15 strictly correlated electrons in a Gaussian dot

In the continuous plane, 15 electrons have a density ρ ∝ exp(−r²). Pairs at distance d repel with w = 1/d. V is the least mean repulsion of any plan, a joint distribution of the 15 positions with density ρ.

Bounds on V are rounded outwards (lower ones down, upper ones up), and percentages come from the printed numbers unless stated otherwise.

A first bound uses only ∫r²ρ = 15·1 = 15. As Σ_{i<j} d² = 15Σ|r_i|² − |Σr_i|², the mean d² of the 105 pairs is at most (1/7)·15 ≈ 2.14, and since w is falling and convex in d², V is at least 105 times w at that d²: V ≥ 71.7.

Upper bounds. The mean number N(r) within r is 1, 2, … at r = 0.263, 0.378, 0.472, 0.557, 0.637, 0.715, 0.793, 0.873, 0.957, 1.05, 1.15, 1.27, 1.42, 1.65. Cut ρ into 1500 thin annuli of equal weight, deal them into 100 equally likely configurations, optimize each one's angles and rotate it at random. Placing electrons at N(r) = t, 1 + t, 2 + t, … for 0 < t < 1 gives V ≤ 98.932, the zigzag t, 2 − t, 2 + t, 4 − t, 4 + t, … gives 98.786, and annealing the deal gives 98.700 (6 s).

Lower bounds. Suppose w ≥ g = u(r) + u(r′) + Σ_{l≤L} K_l(r, r′) cos lθ at all radii and mutual angles θ, where each kernel K_l is positive semidefinite. Summed over all pairs and self-pairs, its term is a sum of squared multipole moments, which average at least those of ρ (zero for l > 0). So V ≥ 14∫ρu + ½∬ρρK₀ − ½Σ∫ρK_l(r, r). A semidefinite program finds g in 20 radial splines, and interval arithmetic checks it everywhere, lowering it slightly where needed. Gaps to the best plan are relative to its repulsion:
L | unknowns | V ≥ | gap | time | g at r = r′ = 0.83
0 | 210 | 68.751 | 30% | 5 s | 0.602
1 | 420 | 87.585 | 11% | 6 s | 0.849 + 0.364 cos θ
2 | 630 | 94.398 | 4.4% | 6 s | 0.992 + 0.566 cos θ + 0.176 cos 2θ
3 | 840 | 97.123 | 1.6% | 7 s | 1.087 + 0.709 cos θ + 0.292 cos 2θ + 0.094 cos 3θ
4 | 1050 | 98.160 | 0.55% | 9 s | 1.150 + 0.809 cos θ + 0.366 cos 2θ + 0.155 cos 3θ + 0.050 cos 4θ
6 | 1470 | 98.606 | 0.095% | 16 s | 1.210 + 0.906 cos θ + 0.448 cos 2θ + 0.219 cos 3θ + 0.098 cos 4θ + 0.037 cos 5θ + 0.009 cos 6θ
8 | 1890 | 98.610 | 0.091% | 24 s | 1.211 + 0.909 cos θ + 0.450 cos 2θ + 0.221 cos 3θ + 0.100 cos 4θ + 0.038 cos 5θ + 0.010 cos 6θ + 0.001 cos 7θ
Terms of g under 0.0005 in size are left out.

So 98.610 ≤ V ≤ 98.700. What follows is uncertified. In the best plan, multipole fluctuations account for 15% of the unrounded gap (l = 1), 8% (l = 2), 2% (l = 3) and 3% (l = 4). The rest is any other l, w − g on the plan's pairs, and discretization.

The bound's derivative approximates the Kantorovich potential v = δV/δρ; a trap −v would balance the repulsion. The last three columns are averages over the best plan, for an electron at r and for the count within r:
r | N(r) | ρ | v − v(2.1) | r² × outward force | distance to nearest neighbour | count's variance
0.12 | 0.21 | 4.7 | 13.1 | 0.04 | 0.47 | 0.2
0.2 | 0.59 | 4.6 | 12.9 | 0.17 | 0.47 | 0.2
0.39 | 2.12 | 4.1 | 11.8 | 1.10 | 0.48 | 0.3
0.53 | 3.67 | 3.6 | 10.7 | 2.38 | 0.51 | 0.2
0.65 | 5.17 | 3.1 | 9.67 | 3.89 | 0.53 | 0.3
0.77 | 6.71 | 2.6 | 8.53 | 5.66 | 0.56 | 0.3
0.89 | 8.21 | 2.2 | 7.38 | 7.54 | 0.60 | 0.3
1 | 9.48 | 1.8 | 6.36 | 9.07 | 0.63 | 0.3
1.2 | 11.45 | 1.1 | 4.66 | 11.25 | 0.73 | 0.3
1.4 | 12.89 | 0.67 | 3.23 | 12.59 | 0.79 | 0.5
1.8 | 14.41 | 0.19 | 1.12 | 14.01 | 1.1 | 0.2
2.1 | 14.82 | 0.058 | 0 | 14.24 | 1.3 | 0.1

How closely the rounded series for g follow w at r = r′ = 0.83:
θ | w | L = 1 | L = 2 | L = 4 | L = 8
15° | 4.615 | 1.201 | 1.691 | 2.383 | 2.695
30° | 2.328 | 1.164 | 1.570 | 2.009 | 2.129
45° | 1.574 | 1.106 | 1.392 | 1.562 | 1.571
60° | 1.205 | 1.031 | 1.187 | 1.192 | 1.199
75° | 0.990 | 0.943 | 0.986 | 0.958 | 0.986
90° | 0.852 | 0.849 | 0.816 | 0.834 | 0.851
105° | 0.759 | 0.755 | 0.693 | 0.758 | 0.757
120° | 0.696 | 0.667 | 0.621 | 0.693 | 0.693
150° | 0.624 | 0.534 | 0.590 | 0.607 | 0.623
180° | 0.602 | 0.485 | 0.602 | 0.602 | 0.602

Each program's dual is a relaxed pair distribution. In any plan 15 + 2⟨Σ_{i<j} cos lθ⟩ is a mean square, but these distributions need to keep it nonnegative only for l ≤ L:
l | L = 1 | L = 2 | L = 4 | L = 8 | plan
1 | 0.1 | 0.2 | 0.1 | 0.04 | 0.2
2 | −186 | 0.6 | 1.5 | 1.7 | 1.8
3 | 54 | −172 | 0.3 | 1.1 | 1.7
4 | 201 | 70 | 8 | 1.5 | 0.8
5 | −47 | 29 | −114 | 16 | 23
6 | −145 | 163 | 92 | 3 | 2.4